The transverse-field Ising model on a 9-site fragment of the simple cubic lattice, at Γ = 1

With Pauli matrices on 9 sites, H = C − Γ Σ Xᵢ and C = Σ J ZᵢZⱼ over 11 bonds:
J = 1 on 1–2, 1–5, 2–6, 3–4, 3–5, 4–6, 5–6, 5–7, 5–8, 7–9, 8–9
Bound the lowest energy E₀.

Bounds are rounded outwards (lower ones down, upper ones up), and the values g(b) are rounded down before they are summed. Errors come from the printed bounds.

C is least, −11, in 2 configurations, such as {1,3,6,7,8} down. So −11 − 9×1 = −20 ≤ E₀ ≤ −11. Give each site half of its bonds' energy, of size at most ½Σ|J|. Xᵢ anticommutes with that, so E₀ ≥ −7×√(1² + 1²) − √(1² + 1.5²) − √(1² + 2.5²) ≥ −14.395.

No off-diagonal element is positive, so E₀ ≥ min Hψ/ψ over configurations, for any ψ > 0 (Barta). Take ψ = r^(C/2) with r = 0.676. If flipping site i raises C by 2bᵢ, then Hψ/ψ = Σ g(bᵢ) with g(b) = −b/2 − 0.676ᵇ, which is at least −2.642 at b = 5, −1.809 at 3, −1.457 at 2, −1.176 at 1, −1 at 0, −0.98 at −1, −1.189 at −2, −1.738 at −3, −4.584 at −5. The worst configuration at each value of C:
C | configurations | down spins of the worst | Hψ/ψ
−11 | 2 | {1,3,6,7,8} | g(5) + g(3) + 7g(2) ≥ −14.65
−7 | 24 | {2,4,5} | g(5) + g(3) + 4g(2) + 2g(0) + g(−2) ≥ −13.468
−5 | 18 | {1,3,7,8} | g(3) + 5g(2) + 2g(0) + g(−3) ≥ −12.832
−3 | 92 | {1,3,6} | g(3) + 4g(2) + g(1) + 3g(−2) ≥ −12.38
−1 | 120 | {1,3,5,6,7,8} | 3g(2) + g(1) + 4g(0) + g(−5) ≥ −14.131
1 | 120 | {1,6} | g(3) + 2g(2) + g(0) + g(−1) + 4g(−2) ≥ −11.459
3 | 92 | {2,4} | 2g(2) + g(1) + 2g(0) + 3g(−2) + g(−5) ≥ −14.241
5 | 18 | {6} | g(3) + 2g(0) + 5g(−2) + g(−3) ≥ −11.492
7 | 24 | {1…8} | g(2) + 2g(0) + 4g(−2) + g(−3) + g(−5) ≥ −14.535
11 | 2 | {} | 7g(−2) + g(−3) + g(−5) ≥ −14.645
So Barta's bound is E₀ ≥ −14.65.

The eigenvector certifies −13.07114 ≤ E₀ ≤ −13.07113. It has mean X ≈ 0.48, and weight ≈ 0.58 on the 2 minima of C. Optimized Barta and Rayleigh bounds, with sizes counted after symmetry, and errors from that upper end relative to the 2.07113 that it gains below −11:
  log ψ ∝ C (1 parameter): −14.648 (76%) and −12.697 (18%)
  a weight per bond (6 parameters): −14.315 (60%) and −12.785 (14%)
  + ZᵢZⱼ at distance 2 (14 parameters): −13.417 (17%) and −12.982 (4.3%)
  + all ZᵢZⱼ (19 parameters): −13.297 (11%) and −13.017 (2.6%)
  + any function of each bᵢ (23 parameters): −13.187 (5.6%) and −13.049 (1.1%)
Minimizing ⟨H⟩ subject only to ⟨O†O⟩ ≥ 0 needs no enumeration. It gives −13.357 (14%; 63 moments) with O spanned by 1 and single Paulis, −13.357 (14%; 107 moments) with bond ZZ too and −13.105 (1.6%; 470 moments, 0.1 s) with all bond strings.

The two simple lower bounds at other fields, each retuned:
Γ | anticommutation ≥ | r | Barta ≥ | E₀ ≤
0.25 | −11.25 | 0.49 | −11.46 | −11.12
3 | −29.40 | 0.8521 | −29.46 | −27.97
10 | −90.77 | 0.9514 | −90.78 | −90.27